The spin of seven strongly repelling electrons on a 2×4 ladder

The eight sites have one orbital each, and the 10 bonds are 1–2–3–4, 5–6–7–8, 1–5, 2–6, 3–7 and 4–8. The Hamiltonian is H = −t Σ hᵢⱼ + U Σ nᵢ↑nᵢ↓, where hᵢⱼ = Σσ (c†ᵢσ cⱼσ + h.c.) hops along a bond. Here t = 1, so energies are in units of t.

This finite Hubbard model holds seven electrons, and E(S) is its lowest energy with total spin S. Which spin does the ground state have at large U, and from which U on can that be proved?

Each U that suffices for the proof is rounded up (after a tiny safety margin that can shift even round values), as are bounds marked ≤, and any U up to which a trial state wins is rounded down. Ratios and percentages come from the printed numbers.

The one-electron levels are ±2.61803, ±1.61803, ±0.61803 and ±0.38197. The fully polarized state fills the lowest seven, for an energy of −2.6180 at any U. There is one hole, and the product of the matrix elements −t is positive around every loop, so Nagaoka's theorem puts that state among the lowest at U = ∞. Let T be the hopping, P project on states with no doubly occupied site, and Q = 1 − P. At U = ∞ only PTP is left.

S | multiplets in P | in Q | lowest of T | lowest of PTP
1/2 | 112 | 2240 | −10.0902 | −2.5398
3/2 | 112 | 1232 | −9.0902 | −2.5737
5/2 | 48 | 168 | −6.8541 | −2.5972
7/2 | 8 | 0 | −2.6180 | −2.6180

The octet wins at U = ∞, and since that state feels no repulsion, its energy E* ≈ −2.6180 is an upper bound at every U. For another spin, let γ be the height of PTP above E*, and κ the depth of T below E*, so that Q(H − E*)Q ≥ U − κ. With B = QTP, the Schur complement shows that this spin lies above E* once U > κ + ‖B(PTP − E*)⁻¹B†‖, and more crudely once U > κ + ‖B‖²/γ. For S = 3/2 the crude value is about 6.4722 + 19.51/0.0443. Keeping all of QHQ gives the exact U at which the spin passes E*. Each value is rounded up and verified (11 s in all), and covers every larger U.

S | κ | γ | ‖B‖² | U that suffices: crude | with the resolvent | with all of QHQ
1/2 | 7.4722 | 0.0782 | 24.12 | 316 | 81.9 | 73.8
3/2 | 6.4722 | 0.0443 | 19.51 | 447 | 91.7 | 84.7
5/2 | 4.2361 | 0.0208 | 11.83 | 573 | 78.9 | 74

So the ground state is an octet for every U ≥ 84.7. The crude test asks for 6.8 times that, and the resolvent for 1.08 times. The limit is set by S = 3/2, although S = 5/2 comes closer at U = ∞. Trial states show where full polarization fails. Moving the top electron to the lowest orbital with its spin reversed gains 4.2361, and costs U times the double occupancy Σ⟨nᵢ↑⟩⟨nᵢ↓⟩ = 4×0.750×0.069 + 4×0.750×0.181 ≈ 0.750. A Gutzwiller factor g on the doubly occupied amplitudes trades one for the other.

g | ⟨T⟩ − E* ≤ | double occupancy ≤ | beats E* for U <
1 | −4.2360 | 0.75001 | 5.64
0.7 | −4.0667 | 0.59515 | 6.83
0.5 | −3.5722 | 0.42858 | 8.33
0.3 | −2.4432 | 0.21260 | 11.49
0.2 | −1.5808 | 0.10715 | 14.75
0.1 | −0.5819 | 0.02913 | 19.97
0.05 | −0.0737 | 0.00745 | 9.89

The best state with one reversed spin beats E* up to U = 73.9, and one with S = 3/2 up to 84.6. The threshold for full polarization therefore lies between 84.6 and 84.7. The table's best Gutzwiller state gets to 24% of the latter. Uncertified values of E(S) − E*, for the spins that depend on U, are:

U | S = 1/2 | S = 3/2 | S = 5/2
2 | −4.962 | −4.327 | −2.901
5 | −2.810 | −2.399 | −1.626
10 | −1.393 | −1.152 | −0.777
20 | −0.543 | −0.474 | −0.305
50 | −0.076 | −0.081 | −0.041
100 | 0.023 | 0.010 | 0.006
200 | 0.051 | 0.028 | 0.013

Other electron numbers N < 8 go the same way.

N | E* | other S | κ | γ | ‖B‖² | U with the resolvent | with all of QHQ
2 | −4.5462 (S = 0) | 1 | −0.3101 | 0.3101 | 0.00 | 0 | 0
3 | −5.5423 (S = 1/2) | 3/2 | −0.6882 | 0.6882 | 0.00 | 0 | 0
4 | −5.9935 (S = 0) | 1 | 1.4786 | 0.4868 | 12.66 | 14.7 | 10.3
4 | the same | 2 | −0.7574 | 0.7574 | 0.00 | 0 | 0
5 | −5.2897 (S = 3/2) | 1/2 | 3.8005 | 0.0246 | 19.13 | 440 | 435
5 | the same | 5/2 | −0.4356 | 0.4356 | 0.00 | 0 | 0
6 | −4.3467 (S = 0) | 1 | 5.1254 | 0.0089 | 20.39 | 605 | 598
6 | the same | 2 | 3.1254 | 0.0301 | 12.66 | 179 | 174
6 | the same | 3 | −0.1106 | 0.1106 | 0.00 | 0 | 0